Testing second-order perturbation theory for a quadratic-plus-quartic potential in three dimensions

(a) A particle in three dimensions has H = −∇² + V with V = r⁴ + 11r²/10 (ħ²/2m = 1). E₀ is its lowest energy. Let C be the energy through second order in P = r⁴ + r²/10. First order is too high and the second-order term is negative, which suggests E₀ ≥ C. Prove or refute this.
(b) As in (a), with V = r⁴ + 7r²/5 and P = r⁴ + 2r²/5.

Bounds are rounded outwards (lower ones down, upper ones up), and in the proof C is rounded towards E₀. Gaps and percentages come from the rounded numbers as printed.

(a) The ground state has no node, so work among radial states. Here ∇²ψ = ψ″ + 2ψ′/r, with weight r².

Without P the state is φ = e^(−r²/2), at energy 3. Averaging over the normalized φ², ⟨rⁿ⁺²⟩/⟨rⁿ⟩ = (n + 3)/2, so ⟨r²⟩ = 3/2, ⟨r⁴⟩ = 15/4, ⟨r⁶⟩ = 105/8 and ⟨r⁸⟩ = 945/16. Then the first order is ⟨r⁴ + r²/10⟩ = 15/4 + 3/20 = 39/10. The correction gφ solves −∇²g + 2rg′ = −r⁴ − r²/10 + 39/10, and matching powers gives g = −r⁴/8 − 13r²/20. The second order is
  ⟨g(P − 39/10)⟩ = ⟨−r⁸/8 − 53r⁶/80 + 169r⁴/400 + 507r²/200⟩ = −945/128 − 1113/128 + 507/320 + 1521/400 = −8553/800
so C = 3 + 39/10 − 8553/800 = −3033/800 < −3.7912.

For real W(r), integrating ‖ψ′ + Wψ‖² by parts gives H = A†A + U, with A = d/dr + W and U = V + div W − W², where div W = W′ + 2W/r (it is enough to treat ψ that vanish near r = 0). As A†A ≥ 0, E₀ ≥ inf U, and a number lies under U if the difference can be written with no negative term. With W = ar, U = r⁴ + (11/10 − a²)r² + 3a, and inf U is largest near a = 1.69. For W = 3r/2,
  div W = 9/2 and W² = 9r²/4
  U = r⁴ − 23r²/20 + 9/2
  U − 25/6 = r⁴ − 23r²/20 + 1/3 = (r² − 23/40)² + 13/4800 ≥ 0
so E₀ ≥ 25/6 > 4.1666. That exceeds C, so the claim is true here.

Upper bound. The mean energy of any trial state is at least E₀. The state ψ = e^(−ar²/2) has ⟨rⁿ⁺²⟩/⟨rⁿ⟩ = (n + 3)/(2a), and kinetic energy 3a/2. So ⟨H⟩ = 3a/2 + 15/(4a²) + 33/(20a), which has a minimum near a = 1.92, and a = 2 gives E₀ ≤ 3 + 15/16 + 33/40 = 381/80 = 4.7625.

A more flexible state does better. Take ψ = (1 + r²/2)φ with φ = e^(−5r²/4), so that ψ′/φ = −5r³/4 − 3r/2. Averaging over the normalized φ², ⟨rⁿ⁺²⟩/⟨rⁿ⟩ = (n + 3)/5, so ⟨r²⟩ = 3/5, ⟨r⁴⟩ = 3/5, ⟨r⁶⟩ = 21/25 and ⟨r⁸⟩ = 189/125. Then
  norm = ⟨r⁴/4 + r² + 1⟩ = 3/20 + 3/5 + 1 = 7/4
  kinetic = ⟨25r⁶/16 + 15r⁴/4 + 9r²/4⟩ = 21/16 + 9/4 + 27/20 = 393/80
  potential = ⟨r⁸/4 + 51r⁶/40 + 21r⁴/10 + 11r²/10⟩ = 189/500 + 1071/1000 + 63/50 + 33/50 = 3369/1000
and E₀ ≤ (393/80 + 3369/1000)/(7/4) = 16563/3500 < 4.7323.

So 4.1666 ≤ E₀ ≤ 4.7323, a gap of 12% of the zero-point energy. Numerically (uncertified) E₀ ≈ 4.72850. On the same scale the lower bound misses it by 12%, and the upper bounds 4.7625 and 4.7323 by 0.72% and 0.080%. C = −3.79125 lies below the numerical E₀ by 180% of that scale.

(b) Without P the state is φ = e^(−r²/2), at energy 3. Averaging over the normalized φ², ⟨rⁿ⁺²⟩/⟨rⁿ⟩ = (n + 3)/2, so ⟨r²⟩ = 3/2, ⟨r⁴⟩ = 15/4, ⟨r⁶⟩ = 105/8 and ⟨r⁸⟩ = 945/16. Then the first order is ⟨r⁴ + 2r²/5⟩ = 15/4 + 3/5 = 87/20. The correction gφ solves −∇²g + 2rg′ = −r⁴ − 2r²/5 + 87/20, and matching powers gives g = −r⁴/8 − 29r²/40. The second order is
  ⟨g(P − 87/20)⟩ = ⟨−r⁸/8 − 31r⁶/40 + 203r⁴/800 + 2523r²/800⟩ = −945/128 − 651/64 + 609/640 + 7569/1600 = −4749/400
so C = 3 + 87/20 − 4749/400 = −1809/400 < −4.522.

With W = ar, U = r⁴ + (7/5 − a²)r² + 3a, and inf U is largest near a = 1.76. For W = 5r/3,
  div W = 5 and W² = 25r²/9
  U = r⁴ − 62r²/45 + 5
  U − 9/2 = r⁴ − 62r²/45 + 1/2 = (r² − 31/45)² + 103/4050 ≥ 0
so E₀ ≥ 9/2 = 4.5. That exceeds C, so the claim is true here.

Upper bound. The state ψ = e^(−ar²/2) has ⟨rⁿ⁺²⟩/⟨rⁿ⟩ = (n + 3)/(2a), and kinetic energy 3a/2. So ⟨H⟩ = 3a/2 + 15/(4a²) + 21/(10a), which has a minimum near a = 1.98, and a = 2 gives E₀ ≤ 3 + 15/16 + 21/20 = 399/80 < 4.988.

A more flexible state does better. Take ψ = (1 + 3r²/8)φ with φ = e^(−5r²/4), so that ψ′/φ = −15r³/16 − 7r/4. Averaging over the normalized φ², ⟨rⁿ⁺²⟩/⟨rⁿ⟩ = (n + 3)/5, so ⟨r²⟩ = 3/5, ⟨r⁴⟩ = 3/5, ⟨r⁶⟩ = 21/25 and ⟨r⁸⟩ = 189/125. Then
  norm = ⟨9r⁴/64 + 3r²/4 + 1⟩ = 27/320 + 9/20 + 1 = 491/320
  kinetic = ⟨225r⁶/256 + 105r⁴/32 + 49r²/16⟩ = 189/256 + 63/32 + 147/80 = 5817/1280
  potential = ⟨9r⁸/64 + 303r⁶/320 + 41r⁴/20 + 7r²/5⟩ = 1701/8000 + 6363/8000 + 123/100 + 21/25 = 1539/500
and E₀ ≤ (5817/1280 + 1539/500)/(491/320) < 4.968.

So 4.500 ≤ E₀ ≤ 4.968, a gap of 9.4% of the zero-point energy. Numerically (uncertified) E₀ ≈ 4.9626. On the same scale the lower bound misses it by 9.3%, and the upper bounds 4.988 and 4.968 by 0.51% and 0.11%. C = −4.5225 lies below the numerical E₀ by 191% of that scale.